Bounds on the spread of a π₂ hole in 3-fluorofuran

3-Fluorofuran, C₄H₃FO, is the planar ring O–CH–C(F)–CH–CH, numbered 1 to 5 in that order, with F6 on C3. The ring atoms lie on a circle in the yz plane, with z pointing from its centre to O1 and numbers increasing from +z towards +y, and outside bonds are radial. It has O1–C2 = 1.35, C2–C3 = 1.37, C3–C4 = 1.42, C4–C5 = 1.38, C5–O1 = 1.34, C3–F6 = 1.33 and C–H = 1.09 Å. Ĥ is the Coulomb Hamiltonian of 8 π electrons (36 more are frozen) in 6 orbitals: π₁² π₂² π₃² π₄² of Hartree–Fock (RHF) in cc-pVDZ, and the 2 virtual π combinations closest to the STO-3G space. Its rounded integrals define a finite-basis problem, not the continuum one. Energies are in eV, with totals counted from E(RHF) = −327.483 Eh. The Fock levels are π₁ −19.13 (76% on F6), π₂ −17.57 (59% on O1), π₃ −10.83 (39% on C4), π₄ −8.85 (40% on C2), π₅ 6.46 (34% on C5) and π₆ 9.29 (37% on C3). Percentages are uncertified weights of orbitals on atoms and, below, of vectors in excitations i → a of the RHF determinant (only the largest are listed).

ψ is the lowest of 105 ¹A′ states (in Cs). An electron is suddenly removed from π₂. Bound the probability F(t) that the ion is left less than t above ψ, from k Lanczos steps on the normalized hole state. Their diagonal and off-diagonal elements a_k and b_k are fixed by its first 2k energy moments (ψ comes from an untimed, verified diagonalization). Bounds are rounded outwards. Widths are taken from the printed bounds; other table entries, intermediate steps and diagnostics use unrounded values.

The π₂ spin orbital has occupation 0.9958, and its hole spreads over 210 ²A″ states with mean a₁ = 17.594, against Koopmans' 17.57. The variance, b₁² = 4.368², is 33% π₂ π₃ → π₅, 18% π₂² → π₅ and 11% π₃² → π₅. By Cantelli, F(10) ≤ 4.368²/(4.368² + 7.594²) ≈ 0.249 and F(34) ≥ 16.406²/(4.368² + 16.406²) ≈ 0.933.

With a₂ = 32.978 and b₂ = 10.031, the orthonormal polynomials at t = 22 are p₁ = 4.406/4.368 = 1.0087 and p₂ = (−10.978×1.0087 − 4.368)/10.031 = −1.5394. So a line at 22 can hold at most 1/(1 + 1.0087² + 1.5394²) ≈ 0.228. It does so when the Lanczos matrix is extended to 3×3 with the diagonal element 22 − 10.031×1.0087/(−1.5394) ≈ 28.6, which gives the rounded weights 0.7517 at 15.6, 0.2279 at 22 and 0.0204 at 41.5. By the Chebyshev–Markov–Stieltjes inequalities, its weight below t, without and with that line, encloses the true one: F(22) is in [0.751, 0.980]. No gap is needed.

The chain goes on with (a, b) = (34.2, 13.8), (42.6, 14.0), …, and 32 steps take 4 ms. The table bounds F(t), and its last row the most that any cell of a fine partition of the energy axis can hold:
t | k = 1 | k = 2 | k = 4 | k = 8 | k = 16 | k = 32
10 | [0, 0.249] | [0, 0.061] | [0, 0.010] | [0, 0.001] | [0, 0.001] | [0, 0.001]
14 | [0, 0.597] | [0, 0.341] | [0, 0.198] | [0, 0.152] | [0.001, 0.029] | [0.001, 0.002]
16 | [0, 0.883] | [0, 0.858] | [0.006, 0.828] | [0.084, 0.726] | [0.304, 0.519] | [0.382, 0.383]
18 | [0.008, 1] | [0.221, 0.969] | [0.420, 0.932] | [0.463, 0.914] | [0.548, 0.886] | [0.771, 0.820]
20 | [0.232, 1] | [0.593, 0.975] | [0.655, 0.964] | [0.731, 0.947] | [0.818, 0.924] | [0.855, 0.918]
22 | [0.504, 1] | [0.751, 0.980] | [0.777, 0.973] | [0.850, 0.958] | [0.882, 0.947] | [0.916, 0.919]
26 | [0.787, 1] | [0.862, 0.990] | [0.900, 0.981] | [0.922, 0.973] | [0.938, 0.962] | [0.951, 0.954]
34 | [0.933, 1] | [0.933, 1] | [0.956, 0.996] | [0.966, 0.989] | [0.976, 0.983] | [0.979, 0.982]
any one line | ≤ 1 | ≤ 0.96 | ≤ 0.84 | ≤ 0.65 | ≤ 0.45 | ≤ 0.40

Diagonalization (uncertified) finds the main lines 0.38 at 14.83 (46% π₄² → π₅), 0.25 at 17.13 (26% π₄² → π₅), 0.15 at 17.27 (40% π₃ π₄ → π₅) and 0.091 at 19.81 (34% π₃ π₄ → π₆). The widest interval left, at t = 20, is 0.19 eV from the line at 19.81. At k = 16, the moments prove that no state of the ion holds half of the π₂ hole, so the orbital picture fails for it.

For each hole, the same bounds on F at a window's two ends bound the weight in it:
hole | occupation | a₁ | b₁ | k | heaviest Ritz line | window | weight in it
π₁ | 0.998 | 19.14 | 3.70 | 32 | 0.788 at 18.18 | 16 to 20 | [0.842, 0.921]
π₂ | 0.996 | 17.59 | 4.37 | 32 | 0.381 at 14.83 | 13 to 17 | [0.381, 0.415]
π₃ | 0.979 | 11.27 | 3.38 | 32 | 0.945 at 10.55 | 9 to 13 | [0.944, 0.946]
π₄ | 0.963 | 9.57 | 2.59 | 32 | 0.959 at 9.07 | 7 to 11 | [0.958, 0.960]